Two spin-½ fermions in a double well, in one dimension

Two spin-½ fermions (ħ = m = 1) move in the continuum on the whole line, in the potential v(x) = −4.5/cosh²(x + 1.5) − 4/cosh²(x − 1.5). They have the softened dipolar repulsion w(r) = 1/(r² + 0.5625)^(3/2). E is the lowest singlet, and E′ the lowest triplet.

Bounds, including those on v, orbital energies and Onsager's cost, are rounded outwards (lower ones down, upper ones up). Tabulated gaps come from the printed numbers.

Cutting the line at ±5 with Neumann conditions can only lower E, and v ≥ −0.017 outside. With one or two particles out there, their repulsion dropped and the rest bounded as below, the energy is at least −3.300 − 0.017 = −3.317 or −2 × 0.017 = −0.034. So a lower bound for |x| < 5 holds on the whole line, up to −3.317.

Inside the cuts, orbitals 1 to 3 have energies of at least −3.300, −2.891, −1.455. Dropping w gives E ≥ −2 × 3.300 = −6.600.

Onsager: w is positive definite, so the two particles with countercharges 0.7 and 0.5 at −1.5 and 1.5 have energy ≥ 0, self-terms included. In place of their repulsion, v gains 0.7w(|x + 1.5|) + 0.5w(|x − 1.5|), at a cost of ½(2 + 0.7² + 0.5²)w(0) + 0.35w(3) ≤ 3.260. The new levels inside the cuts give E ≥ −2 × 2.193 − 3.260 = −7.646, worse than dropping w.

A preliminary trial state gives E ≤ −6.13. Bazley's inequality w ≥ P[P(w + c)⁻¹P]⁻¹P − c holds for any projection P and shift c > 0. If P keeps the orbital products with energy under the cutoff −6.13 + c, all others stay at or above −6.13, and a finite matrix gives the bound. For the orbitals (1,1) alone, ⟨w⟩ ≈ 1.370 would become 1/0.4741 − 1 ≈ 1.109 at c = 1. The cutoff −5.13 keeps (1,1), (1,2) and (2,2), where 1/(w + 1) ≈ [[0.474, −0.066, −0.010], [−0.066, 0.930, 0.062], [−0.010, 0.062, 0.486]]. From unrounded entries and orbital energies, H becomes [[−5.4677, 0.1498, 0.0235], [0.1498, −6.0948, −0.1358], [0.0235, −0.1358, −4.7031]], which gives −6.142. The best trial state's main configurations in the first eight orbitals have these uncertified weights.
orbitals | energy | in that matrix's lowest state | in the best trial state
(1,2) | −3.300 − 2.891 = −6.191 | 0.9429 | 0.9449
(1,1) | −2 × 3.300 = −6.600 | 0.0480 | 0.0438
(2,2) | −2 × 2.891 = −5.782 | 0.0091 | 0.0094
(1,3) | −3.300 − 1.455 = −4.755 | left out | 0.0013
(2,3) | −2.891 − 1.455 = −4.346 | left out | 0.0004
all others | – | under 0.0005 | 0.0002

Rayleigh–Ritz with walls at ±5 gives upper bounds, and gaps are relative to w's effect, 0.461.
c | cutoff | Neumann states | lower | upper | gap | time
1 | −5.13 | 3 | −6.1419 | −6.1339 | 1.7% | 40 ms
3 | −3.13 | 9 | −6.1395 | −6.1382 | 0.28% | 50 ms
5 | −1.13 | 22 | −6.13934 | −6.13922 | 0.026% | 50 ms
10 | 3.87 | 68 | −6.139307 | −6.139285 | 0.0048% | 50 ms
30 | 23.87 | 239 | −6.1393034 | −6.1392939 | 0.0021% | 0.13 s
So −6.1393034 ≤ E ≤ −6.1392939. Even without w, the enclosures of the orbital energies would leave a gap of 5.2×10⁻⁶. The trial state has ⟨w⟩ ≈ 0.0606 and largest natural occupations 1.160, 0.840, under 0.001, under 0.001, with 1.01 and 0.99 particles nearest to x = −1.5 and 1.5.

The same method encloses the other state.
state | bound without w (inside the cuts) | main orbitals and weight | lower | upper | minus E
lowest triplet | −6.191 | (1,2), over 99% | −6.1342920 | −6.1342823 | [0.0050019, 0.0050211]

Other repulsions give:
w | E | E′ − E
0.1/(r² + 0.5625)^(3/2) | [−6.46381, −6.46379] | [0.28017, 0.28020]
0.25/(r² + 0.5625)^(3/2) | [−6.28143, −6.28140] | [0.10628, 0.10633]
0.5/(r² + 0.5625)^(3/2) | [−6.17725, −6.17724] | [0.01602, 0.01605]
1.5/(r² + 0.5625)^(3/2) | [−6.11095, −6.11093] | [0.00259, 0.00263]